Klein–Gordon levels of a spinless particle in the cut-off Coulomb potential, from both sides

In the continuum in two dimensions (ħ = c = 1, unit mass), (E − V)²ψ = (1 − ∇²)ψ with V = −0.8/(r + 3). Bound the lowest positive E for m = 0, |m| = 1 and |m| = 2. Errors are relative to the binding energy 1 − E.

Bounds are rounded outwards (lower ones down, upper ones up). Errors come from the printed numbers.

In each sector, and for any φ(r), completing a square gives 1 − ∇² ≥ M = 1 + φ′ + (2|m| + 1)φ/r − φ². A solution needs (E − V)² ≥ M somewhere, and V ≤ 0, so E ≥ inf L with L = V + √M. From above, a trial energy E < 1 is at or above the level once ⟨(E − V)²⟩ ≥ 1 + ⟨p²⟩ in some state, so any reduced radial function u gives E ≤ ⟨V⟩ + √(1 + ⟨p²⟩ − ⟨V²⟩ + ⟨V⟩²). From a simple start, and with coefficients from convex optimization, each step adds the term that does best and can be rounded and proved in interval arithmetic, with near ties going to the shorter formula. A few of the others, picked by rank, are compared with it, using unrounded and uncertified optima. The tables give L at a few radii, the lower bound's error, and the time to round and prove it. Errors are measured from the middle of a validated node count's interval.

Take m = 0.
1. With φ = 0.26, M = 0.26/r + 0.9324 and L ≥ 0.87, tightest at r ≈ 2.0.
2. Adding e^(−0.5r) removes 91% of the error. That gain would be 99% as large with 1/(2 + r) and 51% with r/√(100 + r²). With φ = 0.3 − 0.286e^(−0.5r), M = 0.3/r + 0.91 − 0.286e^(−0.5r)/r + 0.3146e^(−0.5r) − 0.081796e^(−r) and L ≥ 0.8935, tightest at r ≈ 0.64 and 3.4.
3. Adding e^(−0.1r) removes 49% of the error. That gain would be 97% as large with 1/(5 + r) and 16% with r/(4 + r²). With φ = 0.4 − 0.23e^(−0.5r) − 0.14e^(−0.1r), M = 0.4/r + 0.84 − 0.14e^(−0.1r)/r + 0.126e^(−0.1r) − 0.0196e^(−0.2r) − 0.23e^(−0.5r)/r + 0.299e^(−0.5r) − 0.0644e^(−0.6r) − 0.0529e^(−r) and L ≥ 0.8946, tightest at r ≈ 1.0 and 4.5.
4. Adding r e^(−r) removes 94% of the error. That gain would be 96% as large with r/(2 + r) and 43% with r/(10 + r). With φ = 0.418 − 0.2473e^(−0.5r) − 0.1705e^(−0.1r) + 0.0337r e^(−r), φ′ + φ/r = 0.418/r + 0.12365(r − 2)e^(−0.5r)/r + 0.01705(r − 10)e^(−0.1r)/r + 0.0337(2 − r)e^(−r) and L ≥ 0.895687, tightest at r ≈ 1.5 and 5.0.
A node count gives 0.8957565 < E < 0.8957566.
step | L(0.3) | L(1.4) | L(3.1) | L(5.7) | L(10) | error | time
1 | 1.099 | 0.876 | 0.877 | 0.897 | 0.917 | 25% | 20 ms
2 | 0.8976 | 0.8947 | 0.8937 | 0.8968 | 0.9090 | 2.2% | 60 ms
3 | 0.9103 | 0.8950 | 0.8951 | 0.8949 | 0.8978 | 1.1% | 0.1 s
4 | 0.895765 | 0.895695 | 0.895761 | 0.895706 | 0.896273 | 0.067% | 0.3 s
u = √r e^(−0.25r) has ⟨p²⟩ = 1/16 = 0.0625, ⟨V⟩ ≈ −0.13105 and ⟨V²⟩ ≈ 0.01930, so the root is about 1.02974 and E ≤ 0.8987 (2.8%). u = √r e^(−0.35√(r² + 9)) has ⟨p²⟩ ≈ 0.0618561, ⟨V⟩ ≈ −0.1338428 and ⟨V²⟩ ≈ 0.0196238, so the root is about 1.0296340 and E ≤ 0.895792 (0.034%). The Schrödinger level, near 0.89704 with its rest mass, is too high by about 1.2%.

Take |m| = 1. As V ≥ −0.8/r, N = ½ + √(1 − 0.64) ≈ 1.10000 gives E ≥ N/√(N² + 0.64) ≥ 0.808 (263%).
1. With φ = 0.25, M = 0.75/r + 0.9375 and L ≥ 0.9418, tightest at r ≈ 6.2.
2. Adding e^(−0.2r) removes 92% of the error. That gain would be 97% as large with r/(4 + r²). With φ = 0.279 − 0.18e^(−0.2r), M = 0.837/r + 0.922159 − 0.54e^(−0.2r)/r + 0.13644e^(−0.2r) − 0.0324e^(−0.4r) and L ≥ 0.94661, tightest at r ≈ 4.0 and 11.
3. Adding r/(2 + r) removes 80% of the error. That gain would be 84% as large with r/√(4 + r²). With φ = 0.07 − 0.07e^(−0.2r) + 0.2304r/(2 + r), M = 0.21/r + 0.9951 − 0.21e^(−0.2r)/r + 0.0238e^(−0.2r) + 0.9216/(2 + r) − 0.032256r/(2 + r) − 0.0049e^(−0.4r) + 0.032256r e^(−0.2r)/(2 + r) − 0.2304r/(2 + r)² − 0.05308416r²/(2 + r)² and L ≥ 0.946965, tightest at r ≈ 3.5 and 9.6.
A node count gives 0.9470521 < E < 0.9470522.
step | L(2) | L(4.4) | L(7.6) | L(12) | L(20) | error | time
1 | 0.9856 | 0.9445 | 0.9425 | 0.9467 | 0.9526 | 9.9% | 20 ms
2 | 0.95201 | 0.94664 | 0.94680 | 0.94664 | 0.94807 | 0.84% | 60 ms
3 | 0.947466 | 0.946994 | 0.946995 | 0.947023 | 0.947844 | 0.16% | 0.1 s
u = r^(3/2) e^(−0.23r) has ⟨p²⟩ = 0.0529, ⟨V⟩ ≈ −0.078071 and ⟨V²⟩ ≈ 0.006947, so the root is about 1.025694 and E ≤ 0.94763 (1.1%). u = r^(3/2) e^(−0.272√(r² + 16)) has ⟨p²⟩ ≈ 0.0546659, ⟨V⟩ ≈ −0.0795497 and ⟨V²⟩ ≈ 0.0070533, so the root is about 1.0266162 and E ≤ 0.947067 (0.028%).

Take |m| = 2. As V ≥ −0.8/r, N = ½ + √(4 − 0.64) ≈ 2.33303 gives E ≥ N/√(N² + 0.64) ≥ 0.9459 (78%).
1. With φ = 0.21, M = 1.05/r + 0.9559 and L ≥ 0.9681, tightest at r ≈ 12.
2. Adding r/√(100 + r²) removes 93% of the error. That gain would be 98% as large with r/(4 + r²). With φ = 0.112 + 0.114r/√(100 + r²), M = 0.56/r + 0.987456 + 0.684/√(100 + r²) − 0.025536r/√(100 + r²) − 0.012996r²/(100 + r²) − 0.114r²/(100 + r²)^(3/2) and L ≥ 0.9695, tightest at r ≈ 6.6 and 16.
3. Adding r/(2 + r) removes 63% of the error. That gain would be 72% as large with 1/(5 + r). The constant drops out. With φ = 0.04r/√(100 + r²) + 0.1964r/(2 + r), M = 1 + 1.1784/(2 + r) + 0.24/√(100 + r²) − 0.1964r/(2 + r)² − 0.03857296r²/(2 + r)² − 0.015712r²/((2 + r)√(100 + r²)) − 0.0016r²/(100 + r²) − 0.04r²/(100 + r²)^(3/2) and L ≥ 0.96957, tightest at r ≈ 15.
A node count gives 0.96961170 < E < 0.96961171.
step | L(5) | L(8.9) | L(14) | L(20) | L(30) | error | time
1 | 0.9798 | 0.9691 | 0.9683 | 0.9694 | 0.9712 | 5.0% | 10 ms
2 | 0.96985 | 0.96959 | 0.96952 | 0.96957 | 0.97003 | 0.37% | 80 ms
3 | 0.969595 | 0.969620 | 0.969573 | 0.969616 | 0.969843 | 0.14% | 0.1 s
u = r^(5/2) e^(−0.2r) has ⟨p²⟩ = 1/25 = 0.04, ⟨V⟩ ≈ −0.049912 and ⟨V²⟩ ≈ 0.002813, so the root is about 1.019646 and E ≤ 0.96974 (0.42%). u = r^2.9 e^(−0.234r) has ⟨p²⟩ ≈ 0.04090966, ⟨V⟩ ≈ −0.05049631 and ⟨V²⟩ ≈ 0.00283322, so the root is about 1.02011093 and E ≤ 0.9696147 (0.0099%).

Without the node counts, the best bounds above put the steps from one of these levels to the next between 0.05117 and 0.05138, and between 0.02250 and 0.02265.